7 particles with the Gaussian core exp(−4r²) in a periodic 2D cell

7 identical classical particles lie in a periodic cell of area 7, which is a 1 : √2 rectangle. They and their images interact by v(r) = exp(−4r²). Enclose e₀, the least value of the energy per particle e.

Bounds, including those on the frustration, are rounded outwards (lower ones down, upper ones up). Gaps come from the printed bounds.

The edges are 2.225, 3.146, and the wave exp(2πik·x) with indices (n₁ n₂) has k² = q/9.899, where q = 2n₁² + n₂². Take Ewald's split v = s + w with s = v and w = 0, as this Gaussian is narrow, and let a hat denote the Fourier transform. Then e = b + ½ Σ s(r) + ½ Σ m ŵ(k). The first sum is over a particle's partners and images, averaged over particles, and the second over k ≠ 0, with m = |Σ exp(2πik·x)|²/49. The constant is b = [ŵ(0) − w(0)]/2 = 0. Both sums are nonnegative, so e₀ ≥ 0.

A Bravais lattice fits if its reciprocal basis has integer indices with determinant ±7. The best found are:
basis | q | first three r (partners) | ½ Σ s | e, at most
(2 −1) (1 3) | 9, 11 | 0.953 (2), 1.054 (2), 1.348 (2) | 0.03892 | 0.0390
(1 2) (2 −3) | 6, 17 | 0.779 (2), 1.31 (2), 1.385 (2) | 0.09012 | 0.0902
(1 1) (2 −5) | 3, 33 | 0.55 (2), 1.101 (2), 1.651 (2) | 0.3054 | 0.306
(1 0) (0 7) | 2, 49 | 0.449 (2), 0.899 (2), 1.348 (2) | 0.486 | 0.486
None of 304 numerical descents beats the first.

Following Delsarte and Yudin, move a function g(x) = Σ g_k cos(2πk·x)/7 from the first sum to the second. Both stay nonnegative if g lies below s summed over images and g_k ≥ −ŵ(k), and the bound rises by [g₀ − g(0)]/2. Linear programs find g, and Taylor bounds on boxes prove the inequality. Gaps are relative to the 0.0390 between b and the upper bound. The relaxed (dual) optimum can give an unused wave an impossible m ≤ −0.002, and the first with k² < 5.5 is named.
q up to | waves | lower bound | gap | violated | seconds
3 | 8 | 0.0187 | 52% | m(0 2) = −0.42 | 0.2
6 | 14 | 0.0322 | 17% | m(2 0) = −0.40 | 0.1
11 | 26 | 0.0323 | 17% | m(2 3) = −0.12 | 0.1
22 | 50 | 0.0328 | 16% | m(2 4) = −0.016 | 0.2
33 | 74 | 0.0333 | 15% | m(3 4) = −0.024 | 0.3
49 | 106 | 0.0334 | 14% | m(5 0) = −0.013 | 0.2
So 0.0334 ≤ e₀ ≤ 0.0390.

Some waves of the best certificate, with m averaged over those related by symmetry (uncertified; 0 means zero within the solvers' tolerance):
indices | number | q | k | g_k | m, relaxed | m, trial
(0 1) | 2 | 1 | 0.318 | 0.211 | 0 | 0
(1 0) | 2 | 2 | 0.449 | 0.146 | 0 | 0
(1 1) | 4 | 3 | 0.550 | 0.0943 | 0 | 0
(0 2) | 2 | 4 | 0.636 | 0.0631 | 0 | 0
(1 2) | 4 | 6 | 0.779 | 0.0196 | 0 | 0
(2 0) | 2 | 8 | 0.899 | 0.0010 | 0 | 0
(0 3) | 2 | 9 | 0.953 | 0 | 0.31 | 0
(2 1) | 4 | 9 | 0.953 | 0 | 0.19 | 0.50
(1 3) | 4 | 11 | 1.054 | 0 | 0.092 | 0.50
(2 2) | 4 | 12 | 1.101 | 0 | 0.80 | 0
(0 4) | 2 | 16 | 1.271 | 0 | 0.65 | 0
(2 3) | 4 | 17 | 1.310 | 0.00095 | 0 | 0
(1 4) | 4 | 18 | 1.348 | 0.0033 | 0 | 0.50
Over all waves, and from unrounded values, the trial's ½ Σ (ŵ + g_k) m is 64% of the gap, with 60% from (1 4), and its pairs' s − g is the rest.

The infinite triangular crystal has e = 0.029597. This cell provably frustrates it, by between 0.0038 and 0.0095 per particle.